A four-state model of the dipole moment μ_z of aminoborane, bounded by hand

Aminoborane, H₂BNH₂, has the twofold axis z pointing from B to N, and its two ends twisted by τ from the planar (yz) form. It has B–H = 1.21 Å, B–N = 1.39 Å, N–H′ = 1.01 Å, ∠HBN = 119°, ∠H′NB = 123° and τ = 0°. Take the Coulomb Hamiltonian Ĥ of 8 electrons (8 more are frozen) in 8 orbitals: 1b₂² 5a₁² 2b₂² 1b₁² of Hartree–Fock (RHF) in cc-pVDZ, and the span of their 4 most occupied MP2 natural virtuals. A is the dipole moment μ_z, Σqz over all charges q, about the centre of nuclear charge (in D).

Keep only the RHF determinant Φ and the normalized parts 1b₁² → 2b₁² of ĤΦ, 2b₂ → 3b₂ of AΦ and 1b₂ 1b₁ → 2b₁ 4b₂ of ĤΦ. In that order, rounding defines a finite model. With rows separated by semicolons, the energy above Φ's, in 0.01 Eh, is
H = [0, 13, 0, 15; 13, 121, 0, 14; 0, 0, 76, 0; 15, 14, 0, 185],
and A = 1.91 + 0.1B, with
B = [0, 0, 32, 0; 0, 51, 0, 0; 32, 0, −33, 0; 0, 0, 0, 41].
Enclose ⟨B⟩ in the lowest eigenvector ψ of H, whose eigenvalue is E₀. Bounds are rounded outwards.

The bounds on s² and 2sΔ, and the second proof's energy U, are rounded up before they are used. Widths and the percentage come from the printed numbers.

Without its first row and column, H has Gershgorin discs that start at 121 − 14 = 107, 76 and 185 − 14 = 171. By interlacing, its second eigenvalue is at least β = 76. The discs of B give −65 ≤ B ≤ 51. A trial vector with mean energy U and variance σ² is within an angle of ψ whose sine s obeys s² ≤ σ²/(σ² + (β − U)²). If B has mean b and variance Δ² in it, splitting ψ along and across it gives b − 2sΔ − s²(b + 65) ≤ ⟨B⟩ ≤ b + 2sΔ + s²(51 − b).

Φ itself has U = b = 0, σ² = 13² + 15² = 394 and Δ² = 32² = 1024. So s² ≤ 394/(394 + 76²) ≈ 0.0639, 2sΔ ≤ 16.2, and ⟨B⟩ lies in [−21, 20].

First-order perturbation theory gives (1, −13/121, 0/76, −15/185), and 20 times that rounds to v = (20, −2, 0, −2). Then v·v = 408, Hv = (−56, −10, 0, −98) and Bv = (0, −102, 640, −82), so U = −904/408 ≈ −2.2157, σ² = 12840/408 − U² ≈ 26.561, b = 368/408 ≈ 0.902 and Δ² = 426728/408 − b² ≈ 1045. So s² ≤ 26.561/(26.561 + 78.216²) ≈ 0.00433, 2sΔ ≤ 4.26, and ⟨B⟩ lies in [−3.7, 5.4].

Correcting each entry but the first by its residual over H_ii − U gives (20, −2 + 14.4/123.2, 0/78.2, −2 + 102.4/187.2), and 5 times that rounds to v = (100, −9, 0, −7). Then v·v = 10130, Hv = (−222, 113, 0, 79) and Bv = (0, −459, 3200, −287), so U = −23770/10130 ≈ −2.34650, σ² = 68294/10130 − U² ≈ 1.2357, b = 6140/10130 ≈ 0.606 and Δ² = 10533050/10130 − b² ≈ 1039. So s² ≤ 1.2357/(1.2357 + 78.346²) ≈ 0.000202, 2sΔ ≤ 0.917, and ⟨B⟩ lies in [−0.4, 1.6].

A second proof needs no gap. If H + λB − L is positive, its mean in ψ gives λ⟨B⟩ ≥ L − E₀ ≥ L − U, with U = −2.3464 from the last v. Each L is just under the lowest eigenvalue of H + λB, found numerically, at the best of 12 round λ of each sign. For λ = 0.02 and L = −2.3463 that matrix is [2.3463, 13, 0.64, 15; 13, 124.3663, 0, 14; 0.64, 0, 77.6863, 0; 15, 14, 0, 188.1663]. Eliminating from the last row up, exactly but shown rounded, leaves [1.15055, 11.88397, 0.64; 11.88397, 123.32467, 0; 0.64, 0, 77.6863], then [1.14528, 11.88397; 11.88397, 123.32467], and finally 1.14528 − 11.88397²/123.32467 ≈ 0.0001. All pivots are positive, so ⟨B⟩ ≥ (−2.3463 + 2.3464)/0.02 = 0.005.

For λ = −0.02 and L = −2.3737 that matrix is [2.3737, 13, −0.64, 15; 13, 122.3537, 0, 14; −0.64, 0, 79.0337, 0; 15, 14, 0, 186.5537]. Eliminating from the last row up, exactly but shown rounded, leaves [1.16761, 11.87432, −0.64; 11.87432, 121.30306, 0; −0.64, 0, 79.0337], then [1.16243, 11.87432; 11.87432, 121.30306], and finally 1.16243 − 11.87432²/121.30306 ≈ 6×10⁻⁵. All pivots are positive, so ⟨B⟩ ≤ (−2.3737 + 2.3464)/(−0.02) = 1.365.

The second proof's interval is 1.5 times narrower than the first proof's best. Together they put ⟨B⟩ in [0.005, 1.365], and this model's ⟨A⟩ in [1.9105, 2.0465] D. Diagonalization (uncertified) gives E₀ = −2.3547, a second eigenvalue of 76.0 against β = 76, and ⟨B⟩ = 0.688, of whose size the width is 198%. With all ¹A₁ states of these orbitals, ⟨A⟩ would be 2.03; the bounds cover neither the truncation nor the rounding.